Six particles with an exponential well: the lowest level of each permutation symmetry

Six particles of equal mass move in the three-dimensional continuum at zero total momentum, with H = Σpᵢ²/2m + Σv(rᵢⱼ) over 15 pairs and v(r) = −12 exp(−r). Units are ħ = m = 1. Functions of their positions are sorted by Young diagrams, from the symmetric [6] to the antisymmetric [1,1,1,1,1,1]. Bound the bottom E of the spectrum for each diagram. Which orderings follow?

Bounds and ranges are rounded outwards (lower ends down, upper ends up). Gaps come from the printed numbers.

Pairs. At zero total momentum H is the sum over pairs of ap² + v with a = 2/6 (Hall–Post), so an even pair is above that operator's lowest even level, and an odd pair above its lowest odd one (0 if there is none). These are at least −5.073 and −2.825. On average, even pairs outnumber odd ones by the diagram's content, Σ(column − row).
Stars. H is also half the sum, over each choice of a central particle, of the others moving independently around it in ap² + v with a = 1/5 (Lévy-Leblond). They must fill its levels as if each column of the diagram were one kind of fermion. Let Fₙ be the sum of the lowest n states; labels such as 1p count the levels within a partial wave. A column of length n then contributes [(6 − n)Fₙ + nFₙ₋₁]/2. The lowest states are at or above −5.954 (1s), −3.864 (1p ×3) and −2.851 (2s).
diagram | content | even, odd pairs | pairs: E ≥
[6] | 15 | 15, 0 | −76.10
[5,1] | 9 | 12, 3 | −69.36
[4,2] | 5 | 10, 5 | −64.86
[4,1,1] | 3 | 9, 6 | −62.61
[3,3] | 3 | 9, 6 | −62.61
[3,2,1] | 0 | 7.5, 7.5 | −59.24
[3,1,1,1] | −3 | 6, 9 | −55.87
[2,2,2] | −3 | 6, 9 | −55.87
[2,2,1,1] | −5 | 5, 10 | −53.62
[2,1,1,1,1] | −9 | 3, 12 | −49.12
[1,1,1,1,1,1] | −15 | 0, 15 | −42.38
Stars beat pairs for none of these; for [1,1,1,1,1,1] they give 3 F₅ ≥ −61.20.

Upper bounds come from one determinant for each column, a product that has exactly that symmetry because the columns fill nested sets of oscillator orbitals, the lowest being exp(−r²/2s), filled in the order x, y, z, xx, xy, xz, yy, …. With Q quanta, their internal kinetic energy is (Q + 7.5)/2s, and their potential energy is a sum of Talmi integrals Iₖ, the means of v in the densities r²ᵏ exp(−r²/2s). As v is concave in r², any tangent α + λr² lies above it, and that solvable problem bounds E from the same side (envelope theory). The gap to the best lower bound is relative to the size of the lower bound.
diagram | Q | ⟨V⟩ | s | E ≤ | envelope: E ≤ | gap
[6] | 0 | 15I₀ | 0.137 | −75.36 | −67.57 | 0.97%
[5,1] | 1 | 12I₀ + 3I₁ | 0.15 | −68.19 | −59.94 | 1.7%
[4,2] | 2 | (39/4)I₀ + (9/2)I₁ + (3/4)I₂ | 0.163 | −61.57 | −52.93 | 5.1%
[4,1,1] | 2 | 9I₀ + 6I₁ | 0.162 | −61.26 | −52.93 | 2.2%
[3,3] | 3 | (33/4)I₀ + (9/2)I₁ + (9/4)I₂ | 0.176 | −55.49 | −46.48 | 11%
[3,2,1] | 3 | 7I₀ + 7I₁ + I₂ | 0.175 | −54.94 | −46.48 | 7.3%
[3,1,1,1] | 3 | 6I₀ + 9I₁ | 0.174 | −54.51 | −46.48 | 2.4%
[2,2,2] | 4 | 5I₀ + 8I₁ + 2I₂ | 0.188 | −48.82 | −40.52 | 13%
[2,2,1,1] | 4 | (17/4)I₀ + (19/2)I₁ + (5/4)I₂ | 0.188 | −48.48 | −40.52 | 9.6%
[2,1,1,1,1] | 5 | (23/8)I₀ + (95/8)I₁ − (19/8)I₂ + (21/8)I₃ | 0.203 | −43.41 | −35.02 | 12%
[1,1,1,1,1,1] | 7 | (29/2)I₁ − 5I₂ + (11/2)I₃ | 0.234 | −33.15 | −25.21 | 22%

What follows. The bounds order 43 of the 55 pairs of diagrams, through chains of these steps: [6] is below [5,1]; [5,1] is below [4,2], [4,1,1] and [3,3]; [4,2] and [4,1,1] are below [3,2,1], [3,1,1,1] and [2,2,2]; [3,3], [3,2,1] and [3,1,1,1] are below [2,2,1,1] and [2,1,1,1,1]; [2,2,2], [2,2,1,1] and [2,1,1,1,1] are below [1,1,1,1,1,1]. The step from [6] to [5,1] costs between 6.0 and 8.0.